A one-dimensional mixture of three Bose gases with contact repulsion

Spinless particles fill an infinite line, with ħ = 1, total density 1 and pair potentials λc δ(x − x′). We bound the ground-state energy per particle, E, at λ = 0.05, 0.2, 1 and 10.

Species | Density | Mass | c with A | c with B | c with C
A (boson) | 0.4 | 1 | 2 | 2 | 0
B (boson) | 0.1 | 1 | 2 | 4 | 4
C (boson) | 0.5 | 2 | 0 | 4 | 4

Bounds on E and e(γ) are rounded outwards (lower ones down, upper ones up). Gaps come from the printed numbers.

A Lieb–Liniger gas of density n, inverse mass μ and coupling g has the energy density μn³e(γ)/2, with γ = g/(μn). Here e rises from γ at weak coupling to π²/3, and is enclosed from its integral equation, at the unrounded γ. The lowest state of any symmetry is bosonic, so this is a lower bound for any set of species that share μ and g. Split H into such pieces, where the μ's of those that hold a species add to at most its 1/mass, and the g's of those that hold a pair to at most its λc. The pieces' energies add to a lower bound.

λ | Piece | n | μ | g | γ | e(γ) ≥ | Energy
0.05 | BC | 0.6 | 0.5 | 0.2 | 0.667 | 0.46405 | 0.025059
0.05 | A | 0.4 | 1 | 0.1 | 0.250 | 0.20097 | 0.006431
So E ≥ 0.03149. Unused coupling: AB 0.1.
0.2 | AB | 0.5 | 0.63 | 0.24 | 0.762 | 0.5166 | 0.02034
0.2 | BC | 0.6 | 0.37 | 0.557 | 2.51 | 1.214 | 0.04851
0.2 | A | 0.4 | 0.37 | 0.16 | 1.08 | 0.6782 | 0.00803
0.2 | C | 0.5 | 0.13 | 0.243 | 3.74 | 1.528 | 0.01242
So E ≥ 0.0893. Unused coupling: AB 0.16, BB 0.003, BC 0.243.
1 | AB | 0.5 | 0.58 | 1.2 | 4.14 | 1.612 | 0.05844
1 | BC | 0.6 | 0.42 | 2.75 | 10.9 | 2.371 | 0.10755
1 | A | 0.4 | 0.42 | 0.8 | 4.76 | 1.728 | 0.02322
1 | C | 0.5 | 0.08 | 1.25 | 31.3 | 2.907 | 0.01454
So E ≥ 0.2037. Unused coupling: AB 0.8, BB 0.05, BC 1.25.
10 | AB | 0.5 | 0.5 | 11 | 44.0 | 3.010 | 0.09406
10 | BC | 0.6 | 0.5 | 28.9 | 96.3 | 3.157 | 0.17048
10 | A | 0.4 | 0.5 | 9 | 45.0 | 3.016 | 0.04826
So E ≥ 0.3128. Unused coupling: AB 9, BB 0.1, BC 11.1, CC 11.1.

From above, a group of species shares one Lieb–Liniger wavefunction, with μ averaged over its particles and g over its pairs. Groups that overlap are independent, and add the mean field λc n n′ for each two of their species. Separate domains divide the line; n is then the density inside one, and its energy is weighted by its share.

λ | Group | Domain (share) | n | μ | g | γ | e(γ) ≤ | Energy
0.05 | A | 1 (0.85) | 8/17 | 1 | 0.1 | 0.213 | 0.1739 | 0.007702
0.05 | C | 1 (0.85) | 10/17 | 0.5 | 0.2 | 0.680 | 0.4716 | 0.020398
0.05 | B | 2 (0.15) | 2/3 | 1 | 0.2 | 0.300 | 0.2361 | 0.005247
So E ≤ 0.03335.
0.2 | A | 1 (0.85) | 8/17 | 1 | 0.4 | 0.850 | 0.5635 | 0.02496
0.2 | C | 1 (0.85) | 10/17 | 0.5 | 0.8 | 2.72 | 1.276 | 0.05519
0.2 | B | 2 (0.15) | 2/3 | 1 | 0.8 | 1.20 | 0.7334 | 0.01630
So E ≤ 0.0965.
1 | A | 1 (0.84) | 10/21 | 1 | 2 | 4.20 | 1.6247 | 0.07368
1 | C | 1 (0.84) | 25/42 | 0.5 | 4 | 13.4 | 2.5067 | 0.11102
1 | B | 2 (0.16) | 0.625 | 1 | 4 | 6.40 | 1.9711 | 0.03850
So E ≤ 0.2232.
10 | A | 1 (0.83) | 40/83 | 1 | 20 | 41.5 | 2.9952 | 0.13913
10 | C | 1 (0.83) | 50/83 | 0.5 | 40 | 133 | 3.1931 | 0.14485
10 | B | 2 (0.17) | 10/17 | 1 | 40 | 68.0 | 3.1048 | 0.05372
So E ≤ 0.3377.

Method | λ = 0.05 | λ = 0.2 | λ = 1 | λ = 10
E ≥, pieces of one species (0.03 s per λ) | 0.02374 | 0.0653 | 0.1396 | 0.1992
E ≥, pieces of up to two species (0.05 s) | 0.03149 | 0.0893 | 0.2037 | 0.3128
E ≥, pieces of up to three species (0.05 s) | 0.03149 | 0.0893 | 0.2037 | 0.3128
E ≤, all independent | 0.03775 | 0.1214 | 0.4197 | 2.9993
E ≤, one group | 0.04112 | 0.1400 | 0.4612 | 1.0625
E ≤, all apart | 0.06208 | 0.1964 | 0.5530 | 1.0623
E ≤, best grouping | 0.03335 | 0.0965 | 0.2232 | 0.3377
best gap/upper bound | 5.6% | 7.5% | 8.7% | 7.4%